Matching powers in a factorization for a well with exponential walls

(a) A particle on the line has H = −d²/dx² + V with V = 9e^(−4x) + 3e^(−3x) − (23/4)e^(−2x) − (37/2)e^(−x) − 3e^x + (37/4)e^(2x) (ħ²/2m = 1). E₀ is its lowest energy. Choose the factorization so as to cancel as much of V as possible. Does it give E₀ exactly?
(b) As in (a), with V = 9e^(−4x) + 6e^(−3x) − 5e^(−2x) − 19e^(−x) − 3e^x + (37/4)e^(2x).

Bounds are rounded outwards (lower ones down, upper ones up). Gaps and percentages come from the rounded numbers as printed.

(a) Put y = e^(−x) > 0, so that y′ = −y and V = 9y⁴ + 3y³ − 23y²/4 − 37y/2 − 3/y + 37/(4y²).

For real W(x), integrating ‖ψ′ + Wψ‖² by parts gives H = A†A + U, with A = d/dx + W and U = V + W′ − W². As A†A ≥ 0, E₀ ≥ inf U, and a number lies under U if the difference can be written with no negative term. Take W = ay² + by + k + s/y, and cancel the coefficients in U of
  y⁴: 9 − a² = 0, take a = −3
  y³: 3 − 2ab = 6b + 3 = 0, so b = −1/2
  y²: −2ak − b² − 2a − 23/4 = 6k = 0, so k = 0
  y: −2as − 2bk − b − 37/2 = 6s − 18 = 0, so s = 3

With W = −3y² − y/2 + 3/y,
  W′ = 6y² + y/2 + 3/y and W² = 9y⁴ + 3y³ + y²/4 − 18y − 3 + 9/y²
  U = 3 + 1/(4y²)
  y²(U − 3) = 1/4 ≥ 0
so E₀ ≥ 3, though not with equality, as U isn't constant.

It pays to cancel less. For W = −3y² − y/2 + 91/(30y),
  W′ = 6y² + y/2 + 91/(30y) and W² = 9y⁴ + 3y³ + y²/4 − 91y/5 − 91/30 + 8281/(900y²)
  U = y/5 + 91/30 + 1/(30y) + 11/(225y²)
  y²(U − 33/10) = y³/5 − 4y²/15 + y/30 + 11/225 = (y − 3/4)²(y/5 + 31/4080) + (7/272)(y − 79/60)² ≥ 0
so E₀ ≥ 33/10 = 3.3.

Upper bound. The mean energy of any trial state is at least E₀. Take ψ = φ = y^(19/2) e^(−10y), so that ψ′/φ = 10y − 19/2. Averaging over the normalized φ², ⟨yⁿ⁺¹⟩/⟨yⁿ⟩ = (n + 19)/20, so ⟨1/y²⟩ = 200/153, ⟨1/y⟩ = 10/9, ⟨y⟩ = 19/20, ⟨y²⟩ = 19/20, ⟨y³⟩ = 399/400 and ⟨y⁴⟩ = 4389/4000. Then
  kinetic = ⟨100y² − 190y + 361/4⟩ = 95 − 361/2 + 361/4 = 19/4
  potential = ⟨9y⁴ + 3y³ − 23y²/4 − 37y/2 − 3/y + 37/(4y²)⟩ = 39501/4000 + 1197/400 − 437/80 − 703/40 − 10/3 + 1850/153 = −863887/612000
and E₀ ≤ 19/4 − 863887/612000 < 3.339.

So 3.300 ≤ E₀ ≤ 3.339, a gap of 0.42% of the zero-point energy (9.32). Numerically (uncertified) E₀ ≈ 3.3241. On the same scale the lower bounds 3.000 and 3.300 miss it by 3.5% and 0.26%, and the upper by 0.16%.

(b) Put y = e^(−x) > 0, so that y′ = −y and V = 9y⁴ + 6y³ − 5y² − 19y − 3/y + 37/(4y²).

Take W = ay² + by + k + s/y, and cancel the coefficients in U of
  y⁴: 9 − a² = 0, take a = −3
  y³: 6 − 2ab = 6b + 6 = 0, so b = −1
  y²: −2ak − b² − 2a − 5 = 6k = 0, so k = 0
  y: −2as − 2bk − b − 19 = 6s − 18 = 0, so s = 3

With W = −3y² − y + 3/y,
  W′ = 6y² + y + 3/y and W² = 9y⁴ + 6y³ + y² − 18y − 6 + 9/y²
  U = 6 + 1/(4y²)
  y²(U − 6) = 1/4 ≥ 0
so E₀ ≥ 6, though not with equality, as U isn't constant.

It pays to cancel less. For W = −3y² − y + 91/(30y),
  W′ = 6y² + y + 91/(30y) and W² = 9y⁴ + 6y³ + y² − 91y/5 − 91/15 + 8281/(900y²)
  U = y/5 + 91/15 + 1/(30y) + 11/(225y²)
  y²(U − 19/3) = y³/5 − 4y²/15 + y/30 + 11/225 = (y − 3/4)²(y/5 + 31/4080) + (7/272)(y − 79/60)² ≥ 0
so E₀ ≥ 19/3 > 6.333.

Upper bound. Take ψ = φ = y¹⁰ e^(−11y), so that ψ′/φ = 11y − 10. Averaging over the normalized φ², ⟨yⁿ⁺¹⟩/⟨yⁿ⟩ = (n + 20)/22, so ⟨1/y²⟩ = 242/171, ⟨1/y⟩ = 22/19, ⟨y⟩ = 10/11, ⟨y²⟩ = 105/121, ⟨y³⟩ = 105/121 and ⟨y⁴⟩ = 2415/2662. Then
  kinetic = ⟨121y² − 220y + 100⟩ = 105 − 200 + 100 = 5
  potential = ⟨9y⁴ + 6y³ − 5y² − 19y − 3/y + 37/(4y²)⟩ = 21735/2662 + 630/121 − 525/121 − 190/11 − 66/19 + 4477/342 = 313387/227601
and E₀ ≤ 5 + 313387/227601 < 6.377.

So 6.333 ≤ E₀ ≤ 6.377, a gap of 0.47% of the zero-point energy (9.35). Numerically (uncertified) E₀ ≈ 6.3565. On the same scale the lower bounds 6.000 and 6.333 miss it by 3.8% and 0.25%, and the upper by 0.22%.